A lower bound from overlapping impurity models for an acyclic C₁₄H₁₆ non-Kekulé diradical in the Hubbard model

The molecule is C₁₄H₁₆, with the SMILES [CH2]C([CH2])=CC=C(C=C)C(=C)C=CC=C. Its 14 carbons, numbered in that order, have one π orbital each, and the 13 bonds are 1–2–3, 4–5–6–7–8, 9–10, 11–12–13–14, 2–4, 6–9 and 9–11. The Hamiltonian is H = −t Σ hᵢⱼ + U Σ nᵢ↑nᵢ↓, where hᵢⱼ = Σσ (c†ᵢσ cⱼσ + h.c.) hops along a bond. Here t = 1 and U = 4, so energies are in units of t.

We bound E₀, the lowest energy of this finite lattice model with 14 π electrons, by writing H as small impurity models plus free electrons.

Bounds are rounded outwards (lower ones down, upper ones up). Gaps and their percentages come from the printed numbers.

The Hückel levels are ±2.184, ±1.835, ±1.597, ±1.165, ±0.861, ±0.468 and 0 (twice), so 14 free electrons leave an open shell, with two in the two orbitals at 0. The best determinant found, with Sᶻ = 1, gives −6.039 and a matrix-product state of bond dimension 320 gives E₀ ≤ −7.389. The difference, 1.350, serves as the correlation energy.

Let P be the spin-summed density matrix of free electrons at a temperature τ. For τ = 1, the best of seven tried for single atoms, the chemical potential is 0.00 and the occupations, each rounded from its full value, are 1.80, 1.72, 1.66, 1.52, 1.41, 1.23, 1.00 (×2), 0.77, 0.59, 0.48, 0.34, 0.28 and 0.20. In P, atom i is tied to just one other orbital, its bath fᵢ ∝ Σ Pᵢⱼcⱼ over j ≠ i. Since 4n↑n↓ = 2(n − 1)² + 2(n − 1), we take from H, for each atom, the two-orbital piece 2(nᵢ − 1)² − vΣσ(c†ᵢσfᵢσ + h.c.), with fᵢ normalized. What remains has no interaction, and the lowest energies of all the parts add up to a lower bound, although the fᵢ overlap. A piece's lowest energy is 1 − √(1 + 4v²). Below, fᵢ is row i of 100P, rounded and without its smallest entries, for the first of the equivalent atoms; v is tuned; and the slack is the piece's mean in the symmetry-averaged trial state less its bound.

atoms | fᵢ ∝ | v | energy ≥ | slack
1, 3 | 41c₂ − 3c₅ | 0.36 | −0.2323 | 0.102
2 | 41c₁ + 41c₃ + 38c₄ − 2c₆ | 0.95 | −1.1471 | 0.162
4 | 41c₅ + 38c₂ − 3c₇ − 2c₉ | 0.53 | −0.4573 | 0.143
5 | 41c₄ + 38c₆ − 3c₁ − 3c₃ − 3c₈ − 3c₁₀ − 2c₁₁ | 0.65 | −0.6402 | 0.118
6 | 38c₅ + 38c₇ + 36c₉ − 2c₂ − 2c₁₂ | 0.67 | −0.6721 | 0.200
7 | 43c₈ + 38c₆ − 3c₄ − 3c₁₀ − 2c₁₁ | 0.67 | −0.6721 | 0.099
8 | 43c₇ − 3c₅ − 3c₉ | 0.41 | −0.2933 | 0.055
9 | 41c₁₀ + 38c₁₁ + 36c₆ − 3c₈ − 2c₄ − 2c₁₃ | 0.83 | −0.9380 | 0.166
10 | 41c₉ − 3c₅ − 3c₇ − 3c₁₂ | 0.37 | −0.2441 | 0.078
11 | 41c₁₂ + 38c₉ − 3c₁₄ − 2c₅ − 2c₇ | 0.57 | −0.5165 | 0.121
12 | 41c₁₁ + 40c₁₃ − 3c₁₀ − 2c₆ | 0.62 | −0.5930 | 0.125
13 | 43c₁₄ + 40c₁₂ − 2c₉ | 0.69 | −0.7043 | 0.104
14 | 43c₁₃ − 3c₁₁ | 0.43 | −0.3190 | 0.044

The 14 pieces add up to at least −7.6616. H's one-body matrix less theirs has eigenvalues e = ±0.433, ±0.220, ±0.138, ±0.039, ±0.002 (twice) and 0 (twice), and the remainder is Σ e(n − 1) over those orbitals. With 14 electrons Σ e(n − 1) is at least −1.668, so E₀ ≥ −1.668 − 7.6616 = −9.3296. The 14 pieces' slacks add up to 1.619, which is 83% of the 1.9406 between this and the upper bound.

With P unrounded, τ sets how far the baths reach. A piece can also be a bond with its baths (orthogonalized to it and each other), any one-body terms and tuned shares of U. Each bound is found and verified in about 0.2 s for atoms and 0.9 s for bonds, and gaps are shares of the correlation energy.

τ | neighbours' share of Σ Pᵢⱼ², i ≠ j | E₀ ≥ from 14 atoms | gap | E₀ ≥ from 13 bonds | gap
0.1 | 90% | −10.472 | 228% | −8.568 | 87%
0.2 | 92% | −10.233 | 211% | −8.519 | 84%
0.3 | 94% | −9.930 | 188% | −8.422 | 77%
0.5 | 97% | −9.531 | 159% | −8.180 | 59%
0.7 | 99% | −9.378 | 147% | −8.005 | 46%
1 | 99.5% | −9.329 | 144% | −7.903 | 38%
2 | >99.9% | −9.372 | 147% | −8.004 | 46%

At τ = 1, the 15 connected triples with their baths (up to six orbitals, 26 s) give E₀ ≥ −7.665, a gap of 20%. Without baths, the bounds and gaps are −16.217 (654%) for atoms, −12.628 (388%) for bonds, −9.384 (148%) for triples and −8.134 (55%) for connected sets of four. At best, −7.665 ≤ E₀ ≤ −7.389. At other U, the best of those temperatures give:

U | best determinant | E₀ ≤ | τ | E₀ ≥ from atoms | gap | τ | E₀ ≥ from bonds | gap
0.5 | −14.575 | −14.639 | 0.1 | −14.972 | 520% | 0.1 | −14.731 | 144%
1 | −12.954 | −13.206 | 0.2 | −13.893 | 273% | 0.1 | −13.425 | 87%
2 | −9.915 | −10.763 | 0.5 | −12.101 | 158% | 0.7 | −11.143 | 45%
8 | −3.191 | −4.237 | 2 | −5.922 | 161% | 2 | −4.654 | 40%